Three Coulomb attractions of strengths 2, 6 and 3 between masses 1, 6 and 12

In the 3D continuum (ħ = 1), three particles with masses 1, 6 and 12 have
H = p₁²/2 + p₂²/12 + p₃²/24 − 2/r₁₂ − 6/r₁₃ − 3/r₂₃.
E is the bottom of the spectrum at zero total momentum.

Final and intermediate bounds are rounded outwards (lower ones down, upper ones up), with their coefficients rounded in the safe direction and the minima after the result to the nearest. Gaps come from the printed bounds.

1. Pairs. If the momentum k is conjugate to a separation r, then ak² − g/r is a hydrogen atom, so at least −g²/(4a). A sum of such terms is at least the sum of their minima. If each particle splits its kinetic energy equally among its pairs, they get a = 7/24, 13/48, 1/16, and E ≥ −(4/(7/24) + 36/(13/48) + 9/(1/16))/4 = −6612/91 ≥ −72.66.

2. Pairs at zero total momentum. Each of these momenta is conjugate to its pair's separation, and is squared using p₁ + p₂ + p₃ = 0:
k₁₂ = 0.8p₁ − p₂/5, k₁₂² = 0.8p₁² + p₂²/5 − 0.16p₃²
k₁₃ = 0.92p₁ − 0.08p₃, k₁₃² = 0.92p₁² − 0.0736p₂² + 0.08p₃²
k₂₃ = 3p₂/4 − p₃/4, k₂₃² = −3p₁²/16 + 3p₂²/4 + p₃²/4
The kinetic energy is at least 0.143k₁₂² + 0.442k₁₃² + 0.116k₂₃², term by term:
p₁²: 0.8·0.143 + 0.92·0.442 − (3/16)·0.116 ≤ 1/2
p₂²: 0.2·0.143 − 0.0736·0.442 + (3/4)·0.116 ≤ 1/12
p₃²: −0.16·0.143 + 0.08·0.442 + (1/4)·0.116 ≤ 1/24
So E ≥ −(4/0.143 + 36/0.442 + 9/0.116)/4 ≥ −46.76.

3. Local energy. The positive ψ = exp(−12r₁₂/7 − 72r₁₃/13 − 12r₂₃) cancels every 1/r, and by Barta's inequality E is at least the least value of
Hψ/ψ = −12/7 − 216/13 − 18 − (864/91)·cos θ₁ − (24/7)·cos θ₂ − (72/13)·cos θ₃,
where θᵢ is the triangle's angle at i. With unit vectors eᵢ along the opposite sides, taken round the triangle, Σ wᵢ cos θᵢ = w₁w₂w₃(Σ 1/wᵢ² − |Σ eᵢ/wᵢ|²)/2. Here that vector's length is at least 7/24 − 91/864 − 13/72 ≥ 0, so the cosine terms are largest on a line with particle 2 in the middle, where they give 864/91 + 72/13 − 24/7 = 1056/91. So E ≥ −47.94.

4. A trial state. Any state's mean energy bounds E from above. Put r₁₂ = x + y, r₁₃ = x + z, r₂₃ = y + z, with volume r₁₂r₁₃r₂₃ dx dy dz. For the weight exp(−αx − βy − γz), let Π = αβγ. In units of 1/Π³, the overlap (the integral of 1) is 2(α + β + γ)(αβ + αγ + βγ) − 4Π, and the integral of 1/r₁₂ is 2α²β² + (α + β + γ)Π. By parts, ψ = e^(−F) has ⟨p²⟩ = ⟨∇²F⟩/2. Take ψ = exp(−r₁₂/2 − 3r₁₃/2 − 7r₂₃/2).
ψ² has (α, β, γ) = (4, 8, 10), Π = 320 and overlap 2·22·152 − 4·320 = 5408. 1/r₁₂ gives 2·32² + 7040 = 9088, 1/r₁₃ gives 2·40² + 7040 = 10240 and 1/r₂₃ gives 2·80² + 7040 = 19840.
Then p₁² gives (1/2)·9088 + (3/2)·10240 = 19904, p₂² gives (1/2)·9088 + (7/2)·19840 = 73984 and p₃² gives (3/2)·10240 + (7/2)·19840 = 84800. The kinetic energy is (1/2)·19904 + (1/12)·73984 + (1/24)·84800 = 58952/3 and the net attraction is 2·9088 + 6·10240 + 3·19840 = 139136.
Multiplying the exponents by λ gives ⟨H⟩ ≤ 3.6337λ² − 25.727λ. At λ ≈ 3.540, E ≤ −25.727²/(4·3.6337) ≤ −45.53.

Result: −46.76 ≤ E ≤ −45.53. Relative to the trial state's total binding, 45.53, the gaps are 59.6% (equal shares), 2.7% (tuned shares) and 5.3% (local energy). A large basis gives −45.56 (uncertified), 1.2 above the lower bound and 0.03 below the upper.

Since ⟨k²⟩ ≥ ⟨1/r⟩², step 2 also shows that the true ground state has Σ a(⟨1/r⟩ − g/(2a))² ≤ 46.76 − 45.53 = 1.23. Hence
⟨1/r₁₂⟩ lies within √(1.23/0.143) of 2/(2·0.143), so between 4.06 and 9.93; the trial state has 5.95.
⟨1/r₁₃⟩ lies within √(1.23/0.442) of 6/(2·0.442), so between 5.11 and 8.46; the trial state has 6.70.
⟨1/r₂₃⟩ lies within √(1.23/0.116) of 3/(2·0.116), so between 9.6 and 16.2; the trial state has 13.0.

Second case. Three particles with masses 1, 6 and 12 have
H = p₁²/2 + p₂²/12 + p₃²/24 − 3/r₁₂ − 1/r₁₃ − 3/r₂₃.

1. Pairs. If each particle splits its kinetic energy equally among its pairs, they get a = 7/24, 13/48, 1/16, and E ≥ −(9/(7/24) + 1/(13/48) + 9/(1/16))/4 = −4062/91 ≥ −44.64.

2. Pairs at zero total momentum.
k₁₂ = 0.95p₁ − p₂/20, k₁₂² = 0.95p₁² + p₂²/20 − 0.0475p₃²
k₁₃ = 0.96p₁ − p₃/25, k₁₃² = 0.96p₁² − 0.0384p₂² + p₃²/25
k₂₃ = 0.55p₂ − 0.45p₃, k₂₃² = −0.2475p₁² + 0.55p₂² + 0.45p₃²
The kinetic energy is at least 0.416k₁₂² + 0.14k₁₃² + 0.123k₂₃², term by term:
p₁²: 0.95·0.416 + 0.96·0.14 − 0.2475·0.123 ≤ 1/2
p₂²: 0.05·0.416 − 0.0384·0.14 + 0.55·0.123 ≤ 1/12
p₃²: −0.0475·0.416 + 0.04·0.14 + 0.45·0.123 ≤ 1/24
So E ≥ −(9/0.416 + 1/0.14 + 9/0.123)/4 ≥ −25.49.

3. Local energy. The positive ψ = exp(−18r₁₂/7 − 12r₁₃/13 − 12r₂₃) cancels every 1/r, and by Barta's inequality E is at least the least value of
Hψ/ψ = −27/7 − 6/13 − 18 − (216/91)·cos θ₁ − (36/7)·cos θ₂ − (12/13)·cos θ₃,
where θᵢ is the triangle's angle at i. With unit vectors eᵢ along the opposite sides, taken round the triangle, Σ wᵢ cos θᵢ = w₁w₂w₃(Σ 1/wᵢ² − |Σ eᵢ/wᵢ|²)/2. Here that vector's length is at least 13/12 − 7/36 − 91/216 ≥ 0, so the cosine terms are largest on a line with particle 3 in the middle, where they give 36/7 + 216/91 − 12/13 = 600/91. So E ≥ −28.92.

4. A trial state. Take ψ = exp(−r₁₂/2 − r₁₃/2 − 7r₂₃/2).
ψ² has (α, β, γ) = (2, 8, 8), Π = 128 and overlap 2·18·96 − 4·128 = 2944. 1/r₁₂ gives 2·16² + 2304 = 2816, 1/r₁₃ gives 2·16² + 2304 = 2816 and 1/r₂₃ gives 2·64² + 2304 = 10496.
Then p₁² gives (1/2)·2816 + (1/2)·2816 = 2816, p₂² gives (1/2)·2816 + (7/2)·10496 = 38144 and p₃² gives (1/2)·2816 + (7/2)·10496 = 38144. The kinetic energy is (1/2)·2816 + (1/12)·38144 + (1/24)·38144 = 6176 and the net attraction is 3·2816 + 2816 + 3·10496 = 42752.
Multiplying the exponents by λ gives ⟨H⟩ ≤ 2.0979λ² − 14.521λ. At λ ≈ 3.461, E ≤ −14.521²/(4·2.0979) ≤ −25.12.

Result: −25.49 ≤ E ≤ −25.12. Relative to the trial state's total binding, 25.12, the gaps are 77.7% (equal shares), 1.5% (tuned shares) and 15.1% (local energy). A large basis gives −25.18 (uncertified).

Since ⟨k²⟩ ≥ ⟨1/r⟩², step 2 also shows that the true ground state has Σ a(⟨1/r⟩ − g/(2a))² ≤ 25.49 − 25.12 = 0.37. Hence
⟨1/r₁₂⟩ lies within √(0.37/0.416) of 3/(2·0.416), so between 2.66 and 4.55; the trial state has 3.31.
⟨1/r₁₃⟩ lies within √(0.37/0.14) of 1/(2·0.14), so between 1.94 and 5.20; the trial state has 3.31.
⟨1/r₂₃⟩ lies within √(0.37/0.123) of 3/(2·0.123), so between 10.4 and 14.0; the trial state has 12.3.

Third case. Three particles with masses 1, 6 and 12 have
H = p₁²/2 + p₂²/12 + p₃²/24 − 3/r₁₂ − 2/r₁₃ − 1/r₂₃.

1. Pairs. If each particle splits its kinetic energy equally among its pairs, they get a = 7/24, 13/48, 1/16, and E ≥ −(9/(7/24) + 4/(13/48) + 1/(1/16))/4 = −1402/91 ≥ −15.407.

2. Pairs at zero total momentum.
k₁₂ = 0.78p₁ − 0.22p₂, k₁₂² = 0.78p₁² + 0.22p₂² − 0.1716p₃²
k₁₃ = 3p₁/4 − p₃/4, k₁₃² = 3p₁²/4 − 3p₂²/16 + p₃²/4
k₂₃ = p₂/2 − p₃/2, k₂₃² = −p₁²/4 + p₂²/2 + p₃²/2
The kinetic energy is at least 0.409k₁₂² + 0.27k₁₃² + 0.0879k₂₃², term by term:
p₁²: 0.78·0.409 + (3/4)·0.27 − (1/4)·0.0879 ≤ 1/2
p₂²: 0.22·0.409 − (3/16)·0.27 + (1/2)·0.0879 ≤ 1/12
p₃²: −0.1716·0.409 + (1/4)·0.27 + (1/2)·0.0879 ≤ 1/24
So E ≥ −(9/0.409 + 4/0.27 + 1/0.0879)/4 ≥ −12.050.

3. Local energy. The positive ψ = exp(−18r₁₂/7 − 24r₁₃/13 − 4r₂₃) cancels every 1/r, and by Barta's inequality E is at least the least value of
Hψ/ψ = −27/7 − 24/13 − 2 − (432/91)·cos θ₁ − (12/7)·cos θ₂ − (8/13)·cos θ₃,
where θᵢ is the triangle's angle at i. With unit vectors eᵢ along the opposite sides, taken round the triangle, Σ wᵢ cos θᵢ = w₁w₂w₃(Σ 1/wᵢ² − |Σ eᵢ/wᵢ|²)/2. Here that vector's length is at least 13/8 − 91/432 − 7/12 ≥ 0, so the cosine terms are largest on a line with particle 3 in the middle, where they give 432/91 + 12/7 − 8/13 = 76/13. So E ≥ −13.550.

4. A trial state. Take ψ = exp(−2r₁₂ − 3r₁₃/2 − 4r₂₃).
ψ² has (α, β, γ) = (7, 12, 11), Π = 924 and overlap 2·30·293 − 4·924 = 13884. 1/r₁₂ gives 2·84² + 27720 = 41832, 1/r₁₃ gives 2·77² + 27720 = 39578 and 1/r₂₃ gives 2·132² + 27720 = 62568.
Then p₁² gives 2·41832 + (3/2)·39578 = 143031, p₂² gives 2·41832 + 4·62568 = 333936 and p₃² gives (3/2)·39578 + 4·62568 = 309639. The kinetic energy is (1/2)·143031 + (1/12)·333936 + (1/24)·309639 = 897961/8 and the net attraction is 3·41832 + 2·39578 + 62568 = 267220.
Multiplying the exponents by λ gives ⟨H⟩ ≤ 8.08450λ² − 19.2466λ. At λ ≈ 1.190, E ≤ −19.2466²/(4·8.08450) ≤ −11.454.

Result: −12.050 ≤ E ≤ −11.454. Relative to the trial state's total binding, 11.454, the gaps are 34.5% (equal shares), 5.2% (tuned shares) and 18.3% (local energy). A large basis gives −11.505 (uncertified).

In the trial state at λ = 1.190, ⟨p₁²⟩ ≈ 14.5885, ⟨p₂²⟩ ≈ 34.0598 and ⟨p₃²⟩ ≈ 31.5817. The pair terms of step 2 then average:
12: 0.409·13.4528 − 3·3.58543 ≈ −5.254, against the minimum −5.501
13: 0.27·12.4506 − 2·3.39224 ≈ −3.423, against the minimum −3.704
23: 0.0879·29.1736 − 5.36271 ≈ −2.798, against the minimum −2.844